Making a bootstrap see the offset charge of a circuit of four Josephson junctions on three islands

Superconducting islands 1, 2 and 3 and the ground, 0, are joined by the junctions 1–0, 2–0, 2–3 (flux phase π) and 3–0. A junction of the default area, 1, has capacitance C and Josephson energy 1, in units of e²/2C. A further capacitance C joins 1–2. H = 4(n − g)ᵀc⁻¹(n − g) + V, where c is the capacitance matrix in units of C, nⱼ = −i ∂/∂φⱼ counts Cooper pairs, with no cut-off, the offset charges are g = (0.5, 0.25, 0), and
  V = −cos φ₁ − cos φ₂ − cos φ₃ + cos(φ₂ − φ₃).
Bound the ground energy E₀.

Bounds, including those on the charging energy, ε and the shift, are rounded outwards (lower ones down, upper ones up). Gaps and percentages come from the printed numbers.

Here c = [2, −1, 0; −1, 3, −1; 0, −1, 2], so the charging energy at g = 0 is 2.5n₁² + 2n₁n₂ + n₁n₃ + 2n₂² + 2n₂n₃ + 2.5n₃². With the offsets it is 2.5n₁² + 2n₁n₂ + n₁n₃ + 2n₂² + 2n₂n₃ + 2.5n₃² − 3n₁ − 2n₂ − n₃ + 1. With uⱼ = exp(iφⱼ), n − g has the same commutators as n, so squares alone can't prove more than the ground energy at g = 0. But charges are integers, which makes each of these products P nonnegative:
  n₁(n₁ − 1), n₂(n₂ − 1), n₃(n₃ − 1), (n₁ + n₂)(n₁ + n₂ − 1), (n₁ + n₃)(n₁ + n₃ − 1), (n₂ + n₃)(n₂ + n₃ − 1), (n₁ − n₃)(n₁ − n₃ − 1), (n₁ − n₂)(n₁ − n₂ − 1), (n₂ − n₃)(n₂ − n₃ − 1), (n₁ + n₂ + n₃)(n₁ + n₂ + n₃ − 1)

Subtracting
  1.4n₁(n₁ − 1) + 0.1n₂(n₂ − 1) + 0.1(n₂ + n₃)(n₂ + n₃ − 1)
leaves the charging energy 1.1n₁² + 2n₁n₂ + n₁n₃ + 1.8n₂² + 1.8n₂n₃ + 2.4n₃² − 1.6n₁ − 1.8n₂ − 0.9n₃ + 1, which is at least 0.3846 for all real n. Its offset can only raise the energy, so E₀ ≥ 0.3846 + min ε, where ε is the local energy of any exp F under 1.1n₁² + 2n₁n₂ + n₁n₃ + 1.8n₂² + 1.8n₂n₃ + 2.4n₃² + V. Take
  F = 0.42 cos φ₁ + 0.31 cos φ₂ + 0.25 cos φ₃ − 0.25 cos(φ₂ − φ₃)
  ∂₁F = −0.42 sin φ₁
  ∂₂F = −0.31 sin φ₂ + 0.25 sin(φ₂ − φ₃)
  ∂₃F = −0.25 sin φ₃ − 0.25 sin(φ₂ − φ₃)
  ε = −0.33351 − 0.538 cos φ₁ − 0.34825 cos φ₂ − 0.33025 cos φ₃ + 0.09702 cos 2φ₁ + 0.1302 cos(φ₁ + φ₂) + 0.0525 cos(φ₁ + φ₃) − 0.0525 cos(φ₁ − φ₃) − 0.1302 cos(φ₁ − φ₂) + 0.08649 cos 2φ₂ + 0.06975 cos(φ₂ + φ₃) + 0.33025 cos(φ₂ − φ₃) + 0.075 cos 2φ₃ − 0.0525 cos(φ₁ + φ₂ − φ₃) + 0.0525 cos(φ₁ − φ₂ + φ₃) − 0.06975 cos(2φ₂ − φ₃) − 0.09375 cos(φ₂ − 2φ₃) + 0.075 cos(2φ₂ − 2φ₃)
A sum of squares proves ε ≥ −1.19, so E₀ ≥ −0.8054. On the charge states (0, 0, 0), (0, 1, 0), (1, −1, 0), (1, −1, 1), (1, 0, 0), (1, 1, 0),
  H = [1, −0.5, 0, 0, −0.5, 0; −0.5, 1, 0, 0, 0, −0.5; 0, 0, 2.5, −0.5, −0.5, 0; 0, 0, −0.5, 3, 0.5, 0; −0.5, 0, −0.5, 0.5, 0.5, −0.5; 0, −0.5, 0, 0, −0.5, 2.5],
and the vector (0.64, 0.41, 0.17, −0.13, 1, 0.27) gives E₀ ≤ −0.10.

Level L imposes ⟨O†O⟩ ≥ 0 on products of up to L of V's exponentials, or up to L − 1 and one charge, and ⟨O†PO⟩ ≥ 0 on products of up to L − 1. The duals are checked exactly. The gap is the distance to the best upper bound, relative to the shift E₀(g) − E₀(0) ≈ 0.298.

L | free moments | lower bound without P | with P | gap | seconds
1 | 38 | −0.92 | −0.74 | 1.4 | 0.07
2 | 340 | −0.6208 | −0.3355 | 0.076 | 9

A trial state with all |nⱼ| ≤ 9 gives E₀ ≤ −0.313. At g = 0, the last bound without P and a similar trial state put E₀(0) in [−0.6208, −0.6113], so the shift lies in [0.2758, 0.3078]. At level 2 the heaviest term with P is about 1.1 O†PO, with P = n₁(n₁ − 1) and O ≈ 1 − 0.1u₁ + 0.1u₂ − 0.1u₂⁻¹ − 0.1u₁⁻¹, rounded to tenths and without any smaller terms.

kept at level 2 (selected cases) | lower bound | part of the full gain
no P | −0.6208 | 0%
only ⟨P⟩ ≥ 0 | −0.4535 | 58.6%
only single islands' P | −0.3532 | 93.8%
only P = n₁(n₁ − 1) | −0.4015 | 76.9%
only P = n₂(n₂ − 1) | −0.5573 | 22.3%
only P = n₃(n₃ − 1) | −0.6208 | 0%
only P = (n₁ + n₂)(n₁ + n₂ − 1) | −0.5757 | 15.8%
only P = (n₁ + n₃)(n₁ + n₃ − 1) | −0.5335 | 30.6%
only P = (n₂ + n₃)(n₂ + n₃ − 1) | −0.5573 | 22.3%
only P = (n₁ + n₂ + n₃)(n₁ + n₂ + n₃ − 1) | −0.5757 | 15.8%
everything | −0.3355 | 100%

The last optimum without P has ⟨n⟩ = g, and its least ⟨P⟩ is ⟨n₁(n₁ − 1)⟩ = −0.18, which no integer charge allows.

As the first offset varies, with the products P shifted to follow it:

g₁ | E₀, from level 2 and a trial state
0 | [−0.538, −0.520]
0.2 | [−0.434, −0.413]
0.4 | [−0.318, −0.297]
0.6 | [−0.401, −0.379]
0.8 | [−0.524, −0.506]